He⁺ beside a point charge of −1 at a separation of 2: a lower bound from the local energy, built term by term

An electron moves around two fixed point charges on the z axis: A, of charge 2, at z = −1, and B, of charge −1, at z = 1. Its distances are a from A and b from B. E is the ground-state energy. In atomic units, without the constant Coulomb energy between A and B,
  H = −∇²/2 + V, with V = 1/b − 2/a.
A large variational calculation gives E ≈ −1.50936 (computed), and the continuum starts at 0. The task is to prove a lower bound without a basis set.

Use the prolate spheroidal coordinates λ = (a + b)/2 and μ = (a − b)/2, and let p = λ² − μ², so that λ ≥ 1, −1 ≤ μ ≤ 1 and V = 3μ/p − λ/p. The lowest state is unique and has no nodes, so it is a function of λ and μ. With Δ = ∇²,
  |∇λ|² = (λ² − 1)/p, |∇μ|² = (1 − μ²)/p, ∇λ·∇μ = 0, Δλ = 2λ/p, Δμ = −2μ/p.

The local energy of φ = exp(−S) is
  W = Hφ/φ = V + ΔS/2 − |∇S|²/2.
For any state ψ of this form, integration by parts gives ⟨ψ|H − W|ψ⟩ = ∫|∇ψ − ψ∇φ/φ|²/2 ≥ 0, so E ≥ inf W (Barta's inequality). Here S must be finite inside the region. It may have cusps, but no kink across a surface, which would add a delta function to W. W is concave in the coefficients of S, so optimizing them is a convex problem with one constraint for each configuration, and only a few constraints are active. Adding a multiple of f to S changes W at the rate Δf/2 − ∇S·∇f. It can raise the best bound by at most its coefficient times the sum of these rates, weighted by the active constraints' Lagrange multipliers. Limits are for ε → 0⁺. Where W diverges, the constraint is that its leading coefficient is not negative, and the rates are those of that coefficient. The rates use the printed coefficients. Multipliers and optimized values are only computed. The multipliers add up to 1, apart from those where W diverges, and negligible ones are left out. “Proved” means that W ≥ the bound, with its denominators cleared, was verified rigorously for all configurations by Bernstein subdivision. Proved bounds are rounded down, and the gaps and their percentages come from the bounds and E as printed.

Start with S = αλ + βμ, for which
  W = −α²(λ² − 1)/(2p) − β²(1 − μ²)/(2p) + (α − 1)λ/p + (3 − β)μ/p.
With β = 2.15 and α = 1.88, E ≥ −1.77 is proved, which leaves a gap of 0.26 to the computed E.
At the optimum, the active constraints are:
  (1) λ = 1/ε + 1, μ = 0 (far away, in the midplane): W → −α²/2, multiplier 0.58
  (2) λ = 1, μ = −0.79 (between A and B, 0.21 from A): W = −β²/2 + 10000α/3759 + 7900β/3759 − 33700/3759, multiplier 0.42
Constraint (1) lies on λ = 1/ε + 1, where
  W → −α²/2.

Each new term comes from a scan of simple ones, with constants sized from the variational wave function. Every candidate in turn is added, with all the coefficients roughly optimized, and one is picked by how much of the gap it closes, with a penalty for a long Δf. The other candidates shown are sampled afterwards, favouring those that gain, but leaving out any that beat it or nearly tie. Pairs of the candidates shown are tried too, though some may be skipped. A pair is kept only if it looks clearly better than those tried that include the term picked and have no tiny coefficient. The search also tries dropping a term that it added earlier, or changing any constant in it. These tries are reported only when they are adopted.

Round 1. About 45 candidates are tried for a term γf, including these:
  f = 1/(2 + μ), Δf = (2μ/(2 + μ)² + 2(1 − μ²)/(2 + μ)³)/p.
  f = ln(2 + λ), Δf = (2λ/(2 + λ) − (λ² − 1)/(2 + λ)²)/p.
  f = μ/λ, Δf = −2(μ/λ³ + μ/λ)/p.
  f = μ²/(0.5 + μ²), Δf = 4(1 − 9μ² + 2μ⁴)/((1 + 2μ²)³(λ² − μ²)).
With all the coefficients optimized again:
  f | rates at (1), (2) | weighted sum | best γ | bound
  1/(2 + μ) | 0, 0.60 | 0.25 | 0.077 | −1.747
  ln(2 + λ) | 0, 0.89 | 0.37 | 0.85 | −1.542
  μ/λ | 0, 2.1 | 0.88 | 0.24 | −1.599
  μ²/(0.5 + μ²) | 0, −0.45 | −0.19 | −0.096 | −1.744
Keep ln(2 + λ), so that S = αλ + βμ + γ ln(2 + λ).
With γ = 0.84, β = 2.07 and α = 1.68, E ≥ −1.544 is proved, which leaves a gap of 0.035.
At the optimum, the active constraints are:
  (1) λ = 1.54, μ = −0.79 (0.75 from A): multiplier 0.81
  (2) λ = 1, μ = −0.79 (between A and B, 0.21 from A): multiplier 0.19
Constraint (2) lies on λ = 1, where
  W = −β²/2 + (3α + γ − 3)/(3(1 − μ²)) + (3 − β)μ/(1 − μ²).

Round 2. About 40 candidates are tried for a term δf, including these:
  f = μ²/(0.5 + μ²).
  f = ln(2 + μ), Δf = ((μ² − 1)/(2 + μ)² − 2μ/(2 + μ))/p.
  f = ln(2 + λ² − μ²), Δf = (4(λ² − μ² − λ⁴ + μ⁴)/(2 + λ² − μ²)² − 2(2 − 3λ² − 3μ²)/(2 + λ² − μ²))/p.
  f = ln(1.5 − μ), Δf = (2μ/(1.5 − μ) − (1 − μ²)/(1.5 − μ)²)/p.
  f = λμ, Δf = 0.
With all the coefficients optimized again:
  f | rates at (1), (2) | weighted sum | best δ | bound
  μ²/(0.5 + μ²) | −0.11, −0.50 | −0.18 | −0.11 | −1.524
  ln(2 + μ) | −0.068, −0.32 | −0.12 | −0.17 | −1.524
  ln(2 + λ² − μ²) | −0.64, 1.6 | −0.21 | −0.050 | −1.534
  ln(1.5 − μ) | −0.023, −0.11 | −0.040 | −0.89 | −1.511
  λμ | 0.503, −2.07 | 0.014 | no gain (meaning under about 1% of what is left to gain)
Keep ln(1.5 − μ), so that S = αλ + βμ + γ ln(2 + λ) + δ ln(1.5 − μ).
With δ = −0.89, γ = 0.83, β = 1.7039 and α = 1.6635, E ≥ −1.5116 is proved, which leaves a gap of 0.0022.
At the optimum, the active constraints are:
  (1) λ = 1.55, μ = −1 (on the axis, 0.55 from A): multiplier 0.54
  (2) λ = 1, μ = −0.55 (between A and B, 0.45 from A): multiplier 0.3
  (3) λ = 1.53, μ = −0.55 (0.98 from A): multiplier 0.16
  (4) λ = 1, μ = ε − 1 (at A): εW → α/2 + β/2 + γ/6 − δ/5 − 2, multiplier 0.17
Constraint (1) lies on μ = −1, where
  W = γλ/((2 + λ)(λ² − 1)) − γ/(2(2 + λ)²) + (5β − 2δ − 15)/(5(λ² − 1)) + (α − 1)λ/(λ² − 1) − (α + γ/(2 + λ))²/2.

Round 3. Try other constants in the term ln(2 + λ), written as ln(k + λ):
  k = 0.3: −1.52086
  k = 1: −1.51093
  k = 5: −1.51328
Keep k = 1, so that S = αλ + βμ + γ ln(1 + λ) + δ ln(1.5 − μ).
With δ = −0.89, γ = 0.406, β = 1.7037 and α = 1.7383, E ≥ −1.51097 is proved, which leaves a gap of 0.0016.
At the optimum, the active constraints are:
  (1) λ = 1.26, μ = −0.55 (0.71 from A): multiplier 0.65
  (2) λ = 1.26, μ = −1 (on the axis, 0.26 from A): multiplier 0.28
  (3) λ = 1/ε + 1, μ = 0 (far away, in the midplane): W → −α²/2, multiplier 0.07

Round 4. About 40 candidates are tried for a term ηf, including these:
  f = ln(2 + μ).
  f = ln(2 + λ − μ), Δf = (2(λ + μ)/(2 + λ − μ) + (μ² − λ²)/(2 + λ − μ)²)/p.
  f = λ/(0.5 + λ), Δf = 4(2 + λ)/((1 + 2λ)³(λ² − μ²)).
  f = ln(5 + λ − μ), Δf = (2(λ + μ)/(5 + λ − μ) + (μ² − λ²)/(5 + λ − μ)²)/p.
  f = μ/(0.5 + λ), Δf = (−2μ/(0.5 + λ) − 2λμ/(0.5 + λ)² + 2μ(λ² − 1)/(0.5 + λ)³)/p.
With all the coefficients optimized again:
  f | rates at (1), (2), (3) | weighted sum | best η | bound
  ln(2 + μ) | −0.63, 1.7, 0 | 0.067 | 0.0098 | −1.51051
  ln(2 + λ − μ) | 0.185, −0.374, 0 | 0.016 | 0.019 | −1.51076
  λ/(0.5 + λ) | −0.025, −0.055, 0 | −0.032 | −0.024 | −1.51020
  ln(5 + λ − μ) | 0.11, −0.21, 0 | 0.013 | 0.045 | −1.51053
  μ/(0.5 + λ) | −0.44, 0.86, 0 | −0.045 | −0.0025 | −1.51086
Keep λ/(0.5 + λ), so that S = αλ + βμ + γ ln(1 + λ) + δ ln(1.5 − μ) + ηλ/(0.5 + λ).
With η = −0.024, δ = −0.89, γ = 0.416, β = 1.7034 and α = 1.73794, E ≥ −1.51022 is proved, which leaves a gap of 0.00086.
At the optimum, the active constraints are:
  (1) λ = 1.44, μ = −0.55 (0.89 from A): multiplier 0.44
  (2) λ = 1.46, μ = −1 (on the axis, 0.46 from A): multiplier 0.36
  (3) λ = 1, μ = −0.55 (between A and B, 0.45 from A): multiplier 0.18
  (4) λ = 1/ε + 1, μ = 0 (far away, in the midplane): W → −α²/2, multiplier 0.02
  (5) λ = 1, μ = ε − 1 (at A): εW → α/2 + β/2 + γ/4 − δ/5 + η/9 − 2, multiplier 0.32

Round 5. About 35 candidates are tried for a term ζf, including these:
  f = ln(5 + λ² − μ²), Δf = (4(λ² − μ² − λ⁴ + μ⁴)/(5 + λ² − μ²)² − 2(2 − 3λ² − 3μ²)/(5 + λ² − μ²))/p.
  f = μ⁴, Δf = 4(3μ² − 5μ⁴)/p.
  f = ln(0.5 + λ² − μ²), Δf = (4(λ² − μ² − λ⁴ + μ⁴)/(0.5 + λ² − μ²)² − 2(2 − 3λ² − 3μ²)/(0.5 + λ² − μ²))/p.
  f = μ², Δf = 2(1 − 3μ²)/p.
With all the coefficients optimized again:
  f | rates at (1), (2), (3), (4), (5) | weighted sum | best ζ | bound
  ln(5 + λ² − μ²) | −0.26, 0.046, 0.049, 0, 0.4 | 0.039 | no gain
  μ⁴ | 1.1, −3.5, 2.7, 0, −2 | −0.93 | −0.00062 | −1.50979
  ln(0.5 + λ² − μ²) | −1.1, −1.0, −0.10, 0, 4 | 0.42 | no gain
  μ² | 0.978, −1.77, 2.48, 0, −1 | −0.080 | −0.0090 | −1.50962
Keep μ², so that S = αλ + βμ + γ ln(1 + λ) + δ ln(1.5 − μ) + ηλ/(0.5 + λ) + ζμ².
With ζ = −0.009, η = −0.024, δ = −0.993, γ = 0.416, β = 1.6447 and α = 1.73756, E ≥ −1.50964 is proved, which leaves a gap of 0.00028.

In all, S = 1.73756λ + 1.6447μ + 0.416 ln(1 + λ) − 0.993 ln(1.5 − μ) − 0.024λ/(0.5 + λ) − 0.009μ²
gives E ≥ −1.50964. The gap is 0.11% of the first one, and 0.019% of the binding energy. Optimized, all the terms give −1.50962, and leaving out one that was added earlier would give:
  without ln(1 + λ): −1.542
  without ln(1.5 − μ): −1.5161
  without λ/(0.5 + λ): −1.51035